Frustrating spins 1/2 on a polyhedron of 10 triangles and 2 pentagons

All 10 sites have spin s = 1/2. H = Σ J Sᵢ·Sⱼ over 20 bonds:
J = 1 on 1–2, 1–4, 1–10, 2–3, 3–4, 3–5, 5–6, 6–7, 6–9, 7–8, 8–9, 8–10
J = x on 2–4, 2–7, 4–5, 4–10, 5–9, 5–10, 7–9, 9–10
As x rises from 0, bound the first point x* at which the ground state's total spin changes.

Bounds are rounded outwards (lower ones down, upper ones up), and the intercepts and slopes of the states' lines are rounded up. Percentages come from the printed bounds.

Write H = A + xB. For x ≤ 0, Lieb–Mattis applies to the sublattices {1,3,6,8} and {2,4,5,7,9,10}, of spins 4×1/2 = 2 and 6×1/2 = 3, so S = 1. Let E be the lowest energy with S = 1, and F that of the other 5 sectors. Certified diagonalization (<0.1 s) gives, at x = 0:
S | multiplets | energy ≥ | slope ⟨B⟩ ≤
0 | 42 | −4.246 | −0.248
1 | 90 | −4.807 | 1.618
2 | 75 | −3.564 | 1.686
3 | 35 | −1.809 | 1.806
4 | 9 | 0.499 | 2.001
The one sector left out has energy ≥ 2.999.

Split B into solvable pieces, with S(…) summing spins:
  0.5 S₄·S(2,5,10) ≥ −0.5×(1/2)×(3/2 + 1) = −0.625; likewise S₉·S(5,7,10)
  0.5 S₂·S(4,7) ≥ −0.5×(1/2)×(1 + 1) = −0.5; likewise S₇·S(2,9)
  0.25 S(4,5,10)² ≥ 0.25×(1/2)×(3/2) = 0.1875; likewise S(5,9,10)²
Pairs in several pieces get their full J: 2×0.5 = 1 on 2–4, 2–7, 4–5, 5–10 (and pairs equivalent by symmetry). Subtract the squares' s(s+1) terms, 1.5×0.75 = 1.125. So B ≥ −2×0.625 − 2×0.5 + 2×0.1875 − 1.125 = −3. By Weyl, F ≥ −4.246 − 3x while E's state at x = 0 gives E ≤ −4.806 + 1.618x, so x* ≥ 0.56/4.618 ≥ 0.121.

E and F are concave, so they lie above their chords and below their states' lines ⟨A⟩ + x⟨B⟩. The spin holds while one of E's lines is under F's chords, and has changed once one of F's lines is under E's chords. A coarse scan first finds the spin changed at x = 0.5, so start there.
x = 0.5: E ≥ −4.07 with line −4.694 + 1.251x, and F ≥ −4.398 (S = 0) with line −4.209 − 0.375x.
  −4.806 + 1.618x minus F's chord is −0.56 at 0 and 0.401 at 0.5, so x* ≥ 0.5×0.56/0.961 ≥ 0.291.
  −4.209 − 0.375x minus E's chord is 0.598 at 0 and −0.3265 at 0.5, so x* ≤ 0.5×0.598/0.9245 ≤ 0.324.
x = 0.3: E ≥ −4.343 with line −4.78 + 1.459x, and F ≥ −4.33 (S = 0) with line −4.234 − 0.314x.
  [0, 0.3] is safe: at worst, at 0.3, −4.342 < −4.330.
  −4.78 + 1.459x minus F's chord is −0.0123 at 0.3 and 0.3475 at 0.5, so x* ≥ 0.3 + 0.2×0.0123/0.3598 ≥ 0.3068.
  −4.234 − 0.314x minus E's chord is 0.0148 at 0.3 and −0.321 at 0.5, so x* ≤ 0.3 + 0.2×0.0148/0.3358 ≤ 0.3089.
x = 0.31: E ≥ −4.3279 with line −4.7778 + 1.4516x, and F ≥ −4.3323 (S = 0) with line −4.2338 − 0.3173x.
  −4.7778 + 1.4516x minus F's chord is −0.01232 at 0.3 and 0.004496 at 0.31, so x* ≥ 0.3 + 0.01×0.01232/0.016816 ≥ 0.3073.
  −4.2338 − 0.3173x minus E's chord is 0.01401 at 0.3 and −0.004263 at 0.31, so x* ≤ 0.3 + 0.01×0.01401/0.018273 ≤ 0.3077.

So 0.3073 ≤ x* ≤ 0.3077. The width is 0.13% of the lower end, and Weyl's bound reached 39% of that end. To first order in x, S = 0 would cross at (−4.246 + 4.807)/(1.618 + 0.248) ≈ 0.301. Classical spins start to cant near 0.333. Further diagonalization finds a ground state with S = 0 at x = 0.309, 0.5, 1, 1.5, 2, 3, 5 and 10.